Delsarte–Yudin bounds for 69 axes on ℝP³ with the flat-topped repulsion exp(−(r/0.6)⁴)

N = 69 undirected axes in ℝ⁴ act as classical particles. Two at an angle θ have the distance r = sin θ. (As unit quaternions they are orientations of a rigid body, and θ is half the rotation angle.) The energy E sums exp(−(r/0.6)⁴) over all 2346 pairs, and E₀ is its minimum. Particles may coincide.

Bounds are rounded outwards (lower ones down, upper ones up). Gaps and the slack on the trial come from the printed bounds, and shares of the slack are rounded so that they add up.

Write exp(−(r/0.6)⁴) as f(t), with t = cos²θ. The zonal polynomials of ℝP³ are P₁ = (4t − 1)/3, P₂ = (16t² − 12t + 1)/5, P₃ = (64t³ − 80t² + 24t − 1)/7, P₄ = (256t⁴ − 448t³ + 240t² − 40t + 1)/9, P₅ = (1024t⁵ − 2304t⁴ + 1792t³ − 560t² + 60t − 1)/11, … By the addition theorem, each structure factor S_k = 1 + (2/69) Σ_pairs P_k(t) is a sum of squares. For h = Σ c_k P_k,
E = 2380.5 c₀ − 34.5 h(1) + Σ_pairs (f − h) + 34.5 Σ_(k≥1) c_k S_k,
so E₀ ≥ 2380.5 c₀ − 34.5 h(1) if h ≤ f and c₁, c₂, … ≥ 0. Numerically f = 0.101 + 0.557 P₁ + 0.523 P₂ + 0.0586 P₃ − 0.169 P₄ − 0.0926 P₅ + 0.00263 P₆ + … The negative P₄ term rules out h = f.

Linear programs find h, and interval arithmetic proves h ≤ f. The dual optimum (uncertified) gives a particle w partners at each contact point t, and its first negative S_k shows the least degree worth trying next.
degree | t (w) with w ≥ 0.01 | f(t) | lower bound | next S_k ≤ −0.002 (k ≤ 20) | seconds
1 | 0.239 (68) | 0.011 | 26 | S₂ = −12 | 0.04
2 | 0 (33.1), 0.462 (34.7), 1 (0.21) | 0.0004, 0.107, 1 | 136.3 | S₃ = −6.9 | 0.03
3 | 0 (28.8), 0.375 (36.8), 1 (2.5) | 0.0004, 0.049, 1 | 147.29 | S₅ = −1.6 | 0.03
5 | 0.008 (30.3), 0.386 (35.3), 1 (2.4) | 0.001, 0.055, 1 | 148.38 | – | 0.03

The best of 300 descents puts the particles on 21 sites, to within r = 0.02: 6 sites holding 4 and 15 sites holding 3. Between sites t runs from 0 to 0.465. Its S_k start 0.013, 0.037, 0.51, 9.2, 1.0, 2.0. Its verified energy gives 148.38 ≤ E₀ ≤ 154.15. Random positions average 236.80, so the correlation energy (the amount that the upper bound saves) is 82.65. Relative to the correlation energy, the gap is 155% at degree 1, 22% at 2, 8.3% at 3 and 7.0% at 5.

A short certificate is exactly
h = 0.07679 + 0.4255 P₁ + 0.3946 P₂ + 0.0798 P₃ + 0.0233 P₅,
with h ≤ f proved on 15 subintervals. It has h(1) = 0.99999 against f(1) = 1, so E₀ ≥ 148.29. Its slack on the trial is 5.86. From unrounded values, the S_k supply 50.1% of that, including S₁ (3.3%), S₂ (8.7%), S₃ (23.8%) and S₅ (14.3%). The table shares out the rest, assigning the trial's pairs to the nearest local minimum of f − h.
t | P₁, P₂, P₃, P₅ | f | h | pairs | share of slack
0.008 | −0.323, 0.181, −0.116, −0.05 | 0.00050 | 0.00048 | 1073 | 9.7%
0.386 | 0.181, −0.25, 0.004, −0.054 | 0.05453 | 0.05449 | 1192 | 40.2%
1 | 1, 1, 1, 1 | 1.00000 | 0.99999 | 81 | under 0.1%

The same h gives E₀ ≥ 0.038395N² − 0.499995N for every N.
N | lower | trial's sites × occupancy | upper
67 | 138.85 | 5×4 + 15×3 + 1×2 | 144.95
68 | 143.53 | 3×4 + 18×3 + 1×2 | 149.36
69 | 148.29 | 6×4 + 15×3 | 154.15
70 | 153.13 | 4×4 + 18×3 | 159.49
71 | 158.04 | 8×4 + 13×3 | 163.95

Must particles come close? If all pairs have r ≥ r₀, h ≤ f is only needed there, and degree 20 gives E ≥ 149.04 for r₀ = 0.05, E ≥ 151.33 for r₀ = 0.1 and E ≥ 161.64 for r₀ = 0.2. The last exceeds the upper bound, so every ground state has a pair with r < 0.2.